Casimir bounds for Mn₁₂Cr₄ as a polyhedron of 8 triangles and 10 quadrilaterals

Sites 1, 2, 3, 4, 6, 10…16 are Mn²⁺ (s = 5/2); sites 5, 7, 8, 9 are Cr³⁺ (s = 3/2). H = Σ J Sᵢ·Sⱼ over 32 bonds (model values, cm⁻¹):
J = 20 on 5–7, 5–9, 7–8, 8–9
J = 8 on 1–9, 2–8, 3–7, 4–5, 5–6, 5–12, 6–7, 7–16, 8–10, 8–16, 9–10, 9–12
J = 4 on 1–2, 1–4, 2–3, 3–4
J = 1 on 6–13, 6–14, 10–11, 10–15, 11–12, 11–13, 11–15, 12–13, 13–14, 14–15, 14–16, 15–16
Bound E₀, the lowest of its 5.6×10¹¹ energies, by splitting H into solvable pieces.

Bounds are rounded outwards (lower ones down, upper ones up). Gaps, the slack and its shares come from the printed numbers.

If H is a sum of pieces, E₀ is at least the sum of their lowest eigenvalues. S(A) sums the spins on the sites A, so S(A)² = Σ s(s+1) + 2Σ Sᵢ·Sⱼ. Two such spins of sizes a and b, coupled to c (written a ⊗ b → c), have S(A)·S(B) = [c(c+1) − a(a+1) − b(b+1)]/2. Images are under the 8 symmetries generated by (1 2)(3 4)(5 7)(8 9)(11 15)(12 16)(13 14), (1 4)(2 3)(5 9)(6 10)(7 8)(11 13)(14 15) and (1 2 3 4)(5 9 8 7)(6 12 10 16)(11 15 14 13).

Minimizing each bond, E₀ ≥ −4×4×(5/2)×(5/2 + 1) − 12×8×(3/2)×(5/2 + 1) − 4×20×(3/2)×(3/2 + 1) − 12×(5/2)×(5/2 + 1) = −1049. That would need S₁₁·S(10,12,13,15) = −4×8.75 = −35, below its minimum −27.5.

A star is a site with some of its neighbours. A linear program shares the couplings among stars:
  6 S₅·S(4,6,7,9,12) ≥ −6×(3/2)×(21/2 + 1) = −103.5; likewise S₇·S(3,5,6,8,16), S₈·S(2,7,9,10,16) and S₉·S(1,5,8,10,12)
  2 S₁·S(2,4,9) ≥ −2×(5/2)×(13/2 + 1) = −37.5; likewise S₂·S(1,3,8), S₃·S(2,4,7) and S₄·S(1,3,5)
  2 S₅·S(6,7,9) ≥ −2×(3/2)×(11/2 + 1) = −19.5 [8 images]
  0.5 S₁₁·S(10,12,13) ≥ −0.5×(5/2)×(15/2 + 1) = −10.625 [8 images]
Pairs in several pieces get their full J: 2×2 = 4 on 1–2; 6 + 2 = 8 on 1–9, 5–6; 2×6 + 4×2 = 20 on 5–7; 2×0.5 = 1 on 6–13, 11–13 (and pairs equivalent by symmetry). So E₀ ≥ −4×103.5 − 4×37.5 − 8×19.5 − 8×10.625 = −805. No weights do better: ⟨Sᵢ·Sⱼ⟩ = −7.5 on 1–2, 6–13; −3.75 on 1–9, 5–6; −3 on 5–7; −6.25 on 11–13 (and images) obeys all such inequalities at this energy. But it makes S(6,13,14)² = 26.25 + 2×(−2×7.5 − 6.25) = −16.25, below its minimum 0.75.

Adding triangles:
  2 S₁·S(2,4,9) ≥ −2×(5/2)×(13/2 + 1) = −37.5; likewise S₂·S(1,3,8), S₃·S(2,4,7) and S₄·S(1,3,5)
  6 S₅·S(4,7,9) ≥ −6×(3/2)×(11/2 + 1) = −58.5; likewise S₇·S(3,5,8), S₈·S(2,7,9) and S₉·S(1,5,8)
  4 S(5,6,7)² ≥ 4×(1/2)×(3/2) = 3; likewise S(5,9,12)², S(7,8,16)² and S(8,9,10)²
  0.5 S(6,13,14)² ≥ 0.5×(1/2)×(3/2) = 0.375; likewise S(10,11,15)², S(11,12,13)² and S(14,15,16)²
Pairs in several pieces get their full J: 2×2 = 4 on 1–2; 6 + 2 = 8 on 1–9; 8 + 2×6 = 20 on 5–7 (and pairs equivalent by symmetry). Subtract the squares' s(s+1) terms, 22×8.75 + 32×3.75 = 312.5. So E₀ ≥ −4×37.5 − 4×58.5 + 4×3 + 4×0.375 − 312.5 = −683. Bicliques such as S(1,3)·S(2,4) gain nothing.

S(A)², S(B)² and S(A)·S(B) commute, so mixed pieces are solvable too, bonded or not:
  −(9/10) S(1,2)·S(8,9,10) + (3/5) S(1,2)² + (9/40) S(8,9,10)² is least at 0 ⊗ 1/2 → 1/2: −(9/10)×0 + (3/5)×0 + (9/40)×(3/4) = 27/160 [4 images]
  (21/5) S₅·S(4,6,7,9) + (9/20) S(4,6,7,9)² is least at 3/2 ⊗ 7 → 11/2: (21/5)×(−12) + (9/20)×56 = −126/5 [8 images]
  −(9/10) S(5,7)·S(8,9,10) + (7/20) S(5,7)² + (7/20) S(8,9,10)² is least at 3 ⊗ 7/2 → 13/2: −(9/10)×(21/2) + (7/20)×12 + (7/20)×(63/4) = 21/80 [4 images]
  (7/5) S₁·S(2,4,9) ≥ −(7/5)×(5/2)×(13/2 + 1) = −105/4; likewise S₂·S(1,3,8), S₃·S(2,4,7) and S₄·S(1,3,5)
  (7/4) S₆·S(5,7) + (63/40) S(5,7)² is least at 5/2 ⊗ 1 → 3/2: (7/4)×(−7/2) + (63/40)×2 = −119/40 [4 images]
  (1/2) S(6,13,14)² ≥ (1/2)×(1/2)×(3/2) = 3/8; likewise S(10,11,15)², S(11,12,13)² and S(14,15,16)²
  −(9/10) S₁·S₅ ≥ −(9/10)×(5/2)×(3/2) = −27/8; likewise S₁·S₈, S₂·S₇, S₂·S₉, S₃·S₅, S₃·S₈, S₄·S₇ and S₄·S₉
Pairs in several pieces get their full J: 2×7/5 + 6/5 = 4 on 1–2; 2×9/10 − 2×9/10 = 0 on 1–5; 2×21/5 + 7/5 − 2×9/10 = 8 on 1–9; 9/10 − 9/10 = 0 on 1–10, 5–10; 21/5 + 7/4 + 9/10 + 7/10 + 9/20 = 8 on 5–6; 4×21/5 + 63/20 + 2×7/10 + 9/20 − 2×9/10 = 20 on 5–7; 4×9/10 − 4×9/10 = 0 on 5–8 (and pairs equivalent by symmetry). Subtract the squares' s(s+1) terms, (203/10)×(35/4) + (136/5)×(15/4) = 2237/8. So E₀ ≥ 4×27/160 − 8×126/5 + 4×21/80 − 4×105/4 − 4×119/40 + 4×3/8 − 8×27/8 − 2237/8 = −6219/10.

Any state's mean energy bounds E₀ from above. A collinear state with 2, 4, 7, 9, 11, 14 down frustrates 5–6, 5–12, 6–13, 8–10, 8–16, 10–15, 12–13, 15–16 and gives −4×45 − 8×30 − 4×25 − 8×6.25 + 4×6.25 + 4×30 = −425. In a coupled state Sᵢ acts as gᵢS(A) (projection theorem), with g = 1 at first. Joining A to B adds the energy K times the product S(A)·S(B), where K = Σ J gᵢgⱼ over the bonds between them:
  Align S(1,3,8) to 13/2: g = 3/13 for s = 3/2 and 5/13 for s = 5/2.
  Align S(6,10,12,16) to 10: g = 1/4.
  Align S(7,9) to 3: g = 1/2.
  Align S(11,14) to 5: g = 1/2.
  Align S(13,15) to 5: g = 1/2.
  S(1,3,8) with S₂, 13/2 ⊗ 5/2 → 4: product (20 − 48.75 − 8.75)/2 = −18.75, K = 2×4×(5/13) + 8×(3/13) = 64/13, energy −1200/13; g scales by (48.75 − 18.75)/20 = 3/2 and −1/2.
  S(1,2,3,8) with S₅, 4 ⊗ 3/2 → 11/2: product (35.75 − 20 − 3.75)/2 = 6, K = 0, energy 0; g scales by (20 + 6)/35.75 = 8/11 and 3/11.
  S(11,14) with S(13,15), 5 ⊗ 5 → 5: product (30 − 30 − 30)/2 = −15, K = 4×1×(1/2)×(1/2) = 1, energy −15; g scales by 1/2 and 1/2.
  S(1,2,3,5,8) with S₄, 11/2 ⊗ 5/2 → 3: product (12 − 35.75 − 8.75)/2 = −16.25, K = 2×4×(60/143) + 8×(3/11) = 72/13, energy −90; g scales by (35.75 − 16.25)/12 = 13/8 and −5/8.
  S(1…5,8) with S(7,9), 3 ⊗ 3 → 1: product (2 − 12 − 12)/2 = −11, K = 2×8×(1/2)×(15/22) + 2×20×(39/88)×(1/2) + 2×20×(9/22)×(1/2) = 22.5, energy −247.5; g scales by 1/2 and 1/2.
  S(6,10,12,16) with S(11,13,14,15), 10 ⊗ 5 → 5: product (30 − 110 − 30)/2 = −55, K = 8×1×(1/4)×(1/4) = 0.5, energy −27.5; g scales by (110 − 55)/30 = 11/6 and −5/6.
  S(1…5,7,8,9) with S(6,10…16), 1 ⊗ 5 → 4: product (20 − 2 − 30)/2 = −6, K = 2×8×(39/176)×(11/24) + 4×8×(1/4)×(11/24) + 2×8×(9/44)×(11/24) = 163/24, energy −40.75.
So E₀ ≤ −1200/13 − 15 − 90 − 247.5 − 27.5 − 40.75 = −26679/52, with S = 4.

method | certified E₀ | relative gap to −540.50
32 bonds | ≥ −1049.00 | 94%
+ 208 stars | ≥ −805.00 | 49%
+ 8 triangles | ≥ −683.00 | 26%
+ 11 bicliques | ≥ −683.00 | 26%
36 pieces as above | ≥ −621.90 | 15%
best mixed pieces found on pairs, ≤ 6 connected sites, stars or bicliques (0.8 s) | ≥ −618.83 | 14%
SDP, ⟨O†O⟩ ≥ 0 for O linear in the spins (23 moments, <0.1 s) | ≥ −725.91 | 34%
SDP, O quadratic (1031 moments, 3 s) | ≥ −554.54 | 2.6%
collinear | ≤ −425.00 | 21%
coupled | ≤ −513.05 | 5.1%
matrix-product state (80 multiplets kept, S = 3, 18 s) | ≤ −540.50 | 0

Uncertified ⟨Sᵢ·Sⱼ⟩, averaged over images, in the matrix-product state (coupled state in brackets): −7.05 (−7.01) on 1–2, −3.99 (−4.06) on 1–9, −1.19 (−0.64) on 5–6, −2.25 (−2.34) on 5–7, −4.37 (−3.44) on 6–13, −2.31 (−3.75) on 11–13. The last split's slack, −540.5 + 621.9 = 81.4, divides among its pieces by how far their means in that state (from unrounded correlations) exceed their minima:
piece | mean | minimum | share with images
−0.9 S(5,7)·S(8,9,10) + 0.35 S(5,7)² + 0.35 S(8,9,10)² | 5.2 | 0.2625 | 24%
4.2 S₅·S(4,6,7,9) + 0.45 S(4,6,7,9)² | −22.86 | −25.2 | 23%
−0.9 S(1,2)·S(8,9,10) + 0.6 S(1,2)² + 0.225 S(8,9,10)² | 4.0 | 27/160 | 19%
1.75 S₆·S(5,7) + 1.575 S(5,7)² | 0.6 | −2.975 | 18%
0.5 S(6,13,14)² | 2.1 | 0.375 | 8%
1.4 S₁·S(2,4,9) | −25.33 | −26.25 | 5%
−0.9 S₁·S₅ | −3.01 | −3.375 | 4%
Rounding makes the shares total 101%.